Five quantum particles joined as a tree with two leaves: bounds from springs

Five distinguishable particles of mass 1, except that number 5 has mass 4, move in the one-dimensional continuum at zero total momentum. They are bonded along 12, 15, 23, 34, and H = Σpᵢ²/2mᵢ + Σ_bonds v(r), with ħ = 1. Bound the ground-state energy E for v = ln r and v = r⁶.

Bounds are rounded outwards (lower ones down, upper ones up), and the constants in their formulas in the safe direction. Percentages come from the printed numbers.

If the kinetic energy is at least Σap², with each p conjugate to its bond, then E is at least the sum of the lowest levels e(a) of ap² + v. The naive split divides each particle's 1/2m equally among its bonds. Any springs kr²/2 on the bonds give a split that wastes nothing: if their ground state has ⟨r²⟩ = (1/2)D on a bond, then a = kD²/2 and p = Σₗ⟨rₗ·r⟩pₗ/⟨r²⟩ (optimized Hall–Post). In the tables D, a and e are rounded down in turn, and sums count each bond of a row. For k = 1 the normal modes' z = ω² solve 4z⁴ − 29z³ + 66z² − 50z + 8 = 0, and are 0.216, 1.09, 2.40, 3.55, so Σω = ΣD ≈ 4.94.
bonds | naive a | D | a
12 | 1/4 + 1/4 = 1/2 | 1.27205 | 0.80905
15 | 1/4 + 1/8 = 3/8 | 1.01820 | 0.51836
23 | 1/4 + 1/4 = 1/2 | 1.29200 | 0.83463
34 | 1/4 + 1/2 = 3/4 | 1.35792 | 0.92197

For v = ln r, scaling gives e(a) ≥ −0.529838 + (ln a)/2. The best springs obey k ∝ 1/D, solved by iteration (0.03 s) and rounded.
bond | naive e | e at k = 1 | tuned k | D | a | e
12 | −0.8765 | −0.63579 | 0.68 | 1.52233 | 0.78794 | −0.64901
15 | −1.0203 | −0.85839 | 1 | 1.03748 | 0.53818 | −0.83962
23 | −0.8765 | −0.62023 | 0.65 | 1.60130 | 0.83335 | −0.62099
34 | −0.6737 | −0.57046 | 0.59 | 1.76310 | 0.91701 | −0.57316
Summing over bonds gives E ≥ −3.4470 (naive), −2.68487 (k = 1) and −2.68278 (tuned k). Parabolas α + 3.71 kr²/2 that touch v lie above it, so envelope theory gives Σα + (1/2)Σω ≤ −3.9500 + 2.0769 × √3.71, and E ≤ 0.0504. A Gaussian with variances sD has ⟨H⟩ ≤ 0.51922/s + 2 ln s − 1.7932, so E ≤ −2.4903 at s = 0.26. Write it as exp(−ρ²/4s). Any function of this hyperradius ρ sees at most −0.51922∇² + 4 ln ρ − 4.0250 in 4 dimensions, the operator that reproduces those terms, so E ≤ −2.5636. On a tree, a product of two-body ground states has no cross terms, so E ≤ 3 e(1) + e(5/8) ≤ −2.3543, as e(1) ≤ −0.529837. A sum of 50 Gaussians reaches −2.6545 (7.5 s).
Thus −2.68278 ≤ E ≤ −2.6545. Relative to ⟨T⟩ = 2, the three splits fall short by 40%, 1.5% and 1.4%, and the envelope misses by 135%. Tuning the springs closes 7% of the gap left at k = 1.

For v = r⁶, scaling gives e(a) ≥ 1.1448 a^(3/4). The best springs obey k ∝ D², solved by iteration (0.04 s) and rounded.
bond | naive e | e at k = 1 | tuned k | D | a | e
12 | 0.6807 | 0.97658 | 0.94 | 1.32255 | 0.82209 | 0.98836
15 | 0.5485 | 0.69936 | 0.74 | 1.16851 | 0.50520 | 0.68600
23 | 0.6807 | 0.99965 | 0.95 | 1.32573 | 0.83484 | 0.99984
34 | 0.9226 | 1.07712 | 1 | 1.35977 | 0.92448 | 1.07932
Summing over bonds gives E ≥ 2.8325 (naive), 3.75271 (k = 1) and 3.75352 (tuned k). Parabolas α + 1.67 kr²/2 that touch v lie below it, so envelope theory gives Σα + (1/2)Σω ≥ −1.0203 + 2.3635 × √1.67, and E ≥ 2.0340. A Gaussian with variances sD has ⟨H⟩ ≤ 0.59090/s + 131.30 s³, so E ≤ 4.0034 at s = 0.197. Functions of its hyperradius see at most −0.59090∇² + 0.68386 ρ⁶ in 4 dimensions, so E ≤ 3.8603. On a tree, a product of two-body ground states has no cross terms, so E ≤ 3 e(1) + e(5/8) ≤ 4.2392, as e(1) ≤ 1.14481. A sum of 50 Gaussians reaches 3.7760 (1.6 s).
Thus 3.75352 ≤ E ≤ 3.7760. Relative to the best upper bound, the three splits fall short by 25%, 0.62% and 0.60%, and the envelope misses by 46%. Tuning the springs closes 3% of the gap left at k = 1.